Cutting an acyclic C₁₃H₁₅ radical into fragments: lower bounds in the Hubbard model

The molecule is C₁₃H₁₅, with the SMILES [CH2]C(=C)C=CC=CC(=C)C(=C)C=C. Its 13 carbons, numbered in that order, have one π orbital each, and the 12 bonds are 1–2–3, 4–5–6–7–8–9, 10–11, 12–13, 2–4, 8–10 and 10–12. The Hamiltonian is H = −t Σ hᵢⱼ + U Σ nᵢ↑nᵢ↓, where hᵢⱼ = Σσ (c†ᵢσ cⱼσ + h.c.) hops along a bond. Here t = 1 and U = 6, so energies are in units of t.

We bound E₀, the lowest energy of this finite lattice model with 13 π electrons, using interacting pieces of at most six atoms.

Bounds are rounded outwards (lower ones down, upper ones up, after a tiny safety margin that can shift even round values). Gaps and percentages come from the printed numbers.

From above, the best determinant found gives −3.870 and a matrix-product state of bond dimension 200 gives E₀ ≤ −5.041, with a hopping energy of −9.20. For a lower bound, put xᵢ = nᵢ − 1 and qᵢ = xᵢ²/2. Since Σxᵢ = 0, the on-site terms equal 6Σqᵢ. If H is cut into pieces, E₀ is at least the sum of their lowest eigenvalues, each taken over all electron numbers N and spins S (Anderson's bound).

Start with the bonds. Each term is shared equally among those of the 12 pieces that contain it. Like pieces share a row.

piece | how many | N, S | energy ≥
−h₁₂ + 6q₁ + 2q₂ | 4 | 2, 0 | −0.82843
−h₂₄ + 2q₂ + 3q₄ | 3 | 2, 0 | −1.10850
−h₄₅ + 3(q₄ + q₅) | 3 | 2, 0 | −1.00001
−h₈,₁₀ + 2(q₈ + q₁₀) | 1 | 2, 0 | −1.23607
−h₁₂,₁₃ + 3q₁₂ + 6q₁₃ | 1 | 2, 0 | −0.76040

So E₀ ≥ −4×0.82843 − 3×1.10850 − 3×1.00001 − 1.23607 − 0.76040 = −11.63572. The pieces' ground states disagree: ⟨q₈⟩ is 0.073 in {8, 9} but 0.138 in {8, 10} (the symmetry-averaged trial state has 0.073). Moving a little of a term to the piece where it contributes the higher energy raises the sum.

The next table tunes the shares, then adds a free-electron piece that spans the whole graph (its minimum is −Σ|one-electron levels|), and then lets overlapping pieces trade terms Sᵢ·Sⱼ, xᵢxⱼ and longer hops that cancel in the sum. A piece that lies inside a larger one is dropped.

pieces | how many | atoms in each | equal | tuned | free piece | trades | gap/hopping energy | seconds
bonds | 12 | 2 | −11.636 | −11.424 | −10.333 | −10.333 | 58% | 0.4
stars (an atom and its neighbours) | 8 | 3–4 | −6.747 | −5.618 | −5.618 | −5.593 | 6.0% | 0.9
connected triples | 14 | 3 | −7.534 | −6.549 | −6.549 | −6.466 | 15% | 1.3
connected sets of four | 16 | 4 | −7.310 | −5.467 | −5.467 | −5.383 | 3.7% | 4.1
bonds with all their neighbours | 7 | 4–6 | −6.464 | −5.292 | −5.292 | −5.268 | 2.5% | 8.2

For the bonds with all their neighbours, the three steps remove 82%, 0% and 2% of the equal shares' gap.

Here is a whole certificate on the bonds with all their neighbours, with the shares from the column “tuned” rounded. A piece's slack is its mean in the trial state less its bound.

piece | copies | N, S | energy ≥ | slack
−(h₁₂ + h₂₃ + h₂₄) − 0.41h₄₅ + 6(q₁ + q₂ + q₃) + 5.27q₄ − 0.29q₅ | 1 | 4, 1 or 6, 1 | −1.435 | 0.041
0.01(q₄ + q₅) | 1 | 2, 0 or 2, 1 | −0.001 | 0.002
−0.59h₄₅ − h₅₆ − 0.53h₆₇ + 0.72q₄ + 6.28q₅ + 5.7q₆ + 0.33q₇ | 1 | 4, 0 | −1.027 | 0.124
0.03q₆ + 0.02q₇ | 1 | 2, 0 or 2, 1 | −0.001 | 0.004
−0.47(h₆₇ + h₈,₁₀) − h₇₈ − 0.99h₈₉ + 0.27q₆ + 5.65q₇ + 6.04q₈ + 5.96q₉ − 0.08q₁₀ | 1 | 4, 0 or 6, 0 | −1.268 | 0.078
−0.01(h₈₉ + h₈,₁₀ + h₁₀,₁₁) + 0.05(q₈ + q₁₀ + q₁₁) + 0.04q₉ | 1 | 4, 0 | −0.018 | 0.004
−0.52h₈,₁₀ − 0.99h₁₀,₁₁ − (h₁₀,₁₂ + h₁₂,₁₃) − 0.09q₈ + 6.03q₁₀ + 5.95q₁₁ + 6(q₁₂ + q₁₃) | 1 | 4, 0 or 6, 0 | −1.561 | 0.016

So E₀ ≥ −1.435 − 0.001 − 1.027 − 0.001 − 1.268 − 0.018 − 1.561 = −5.311. The slacks add up to 0.269, which is this certificate's gap up to rounding, and 46% of that lies in the piece on {4, 5, 6, 7}. The best entry in the table of all the cuts gives −5.268 ≤ E₀ ≤ −5.041.